Heisenberg triangular-lattice fragment of seven spins with a mode that reaches one spin

With Pauli matrices X, Y, Z, and no cut-off on the quanta, whose energy is the unit,
H = h + a†a + gV(a + a†), g = 1.5,
h = 0.5(X₁ + X₂ + X₃ + X₄ + X₅ + X₆ + X₇) + X₁X₂ + Y₁Y₂ + Z₁Z₂ + X₂X₃ + Y₂Y₃ + Z₂Z₃ + X₃X₄ + Y₃Y₄ + Z₃Z₄ + X₃X₅ + Y₃Y₅ + Z₃Z₅ + X₄X₅ + Y₄Y₅ + Z₄Z₅ + X₅X₆ + Y₅Y₆ + Z₅Z₆ + X₅X₇ + Y₅Y₇ + Z₅Z₇ + X₆X₇ + Y₆Y₇ + Z₆Z₇,
V = Z₆.
Enclose the lowest energy E.

Bounds, which may include a small safety margin, are rounded outwards (lower ones down, upper ones up). Gaps come from the printed numbers.

h has the lowest level −10.500. With |A|² = A†A, dropping |a + gV|² leaves h − 2.25V² ≥ −12.750, where
V² = 1.
The bound ignores the commutators
C = [h, V] = −iY₆ − 2i(X₅Y₆ − Y₅X₆ − X₆Y₇ + Y₆X₇),
D = [V, C] = −2X₆ − 4(X₅X₆ + Y₅Y₆ + X₆X₇ + Y₆Y₇),
C†C = 17 + 4(X₅ + X₇) − 8(Z₅Z₆ − X₅X₇ − Y₅Y₇ + Z₆Z₇).

Eigenstates have ⟨[H, Va]⟩ = ⟨(C − V)a − gV²⟩ = 0. Adding cg times this and its adjoint turns the square into |a + g(1 − c)V − gcC|², and leaves h − g²[(1 + c²)V² − c(1 − c)D + c²C†C]. Its lowest level, a lower bound on E for any c, is at least −12.336 at c = 0.03, −12.185 at 0.05, −12.038 at 0.1, −12.545 at 0.15 and −14.163 at 0.2 (near the best of eleven values tried, 60 ms in all). For c = 0.1 the operator is
h − 2.2725V² + 0.2025D − 0.0225C†C = −2.655 + 0.5(X₁ + X₂ + X₃ + X₄) + 0.41(X₅ + X₇) + 0.095X₆ + X₁X₂ + Y₁Y₂ + Z₁Z₂ + X₂X₃ + Y₂Y₃ + Z₂Z₃ + X₃X₄ + Y₃Y₄ + Z₃Z₄ + X₃X₅ + Y₃Y₅ + Z₃Z₅ + X₄X₅ + Y₄Y₅ + Z₄Z₅ + Z₅Z₇ + 0.19(X₅X₆ + Y₅Y₆ + X₆X₇ + Y₆Y₇) + 1.18(Z₅Z₆ + Z₆Z₇) + 0.82(X₅X₇ + Y₅Y₇).

The adiabatic bound works with the coordinate q = (a + a†)/2 instead. The zero-point energy of an oscillator of frequency κ gives a†a ≥ (1 − κ²)q² − (1 − κ)/2, and what is left can be minimized at each q. The lowest level of h + 3qV is concave in q, so it lies above its chords, and its slope is at most 3 in size. At q = 0, ±0.25, …, ±1.75 it is at least −10.501, −10.756, −11.305, −11.958, −12.656, −13.377, −14.109, −14.848. With κ = 0.1 the worst piece is −9.717 − 2.928q + 0.99q² − 0.45, at q ≈ 1.479, so E ≥ −12.332. A finer and wider grid gives −12.332 at κ = 0.1, and a coherent state at q = 1.5 gives E ≤ −11.858.

Ritz gives −11.077 with 1 quantum, −11.402 with 2, −11.754 with 4 and −11.8778 with 8. From below, E ≥ x if every 128×128 pivot Fₙ = h + n − x − (n + 1)g²VFₙ₊₁⁻¹V is positive, where a completed square shows Fₙ ≥ n/2 for large n. With that and Ritz at 26 quanta, E is in [−11.8798990, −11.8798989] (0.6 s). Relative to the shift from h's level (≈ 1.38) the gaps are 63% (square), 11% (commutator) and 33% (adiabatic).

uncertified means | h | D | C†C
lowest level at c = 0 | −10.50 | 8.00 | 25.00
at c = 0.1 | −10.17 | 3.40 | 12.59
Ritz state, with ⟨a†a⟩ ≈ 2.0 | −9.74 | 1.29 | 7.44

As g varies, with the lower bounds on the left:
g | square | commutator (c) | adiabatic (κ) | E | coherent state
0.375 | −10.641 | −10.577 (0.1) | −10.577 (0.85) | [−10.544, −10.543] | −10.499
0.75 | −11.063 | −10.822 (0.1) | −10.838 (0.5) | [−10.696, −10.695] | −10.510
1.125 | −11.766 | −11.281 (0.1) | −11.403 (0.2) | [−11.070, −11.069] | −10.957
1.5 | −12.750 | −12.038 (0.1) | −12.332 (0.1) | [−11.880, −11.879] | −11.858
2.25 | −15.563 | −14.672 (0.05) | −15.120 (0.05) | [−14.634, −14.633] | −14.629
3 | −19.500 | −18.596 (0.03) | −19.056 (0.05) | [−18.559, −18.558] | −18.558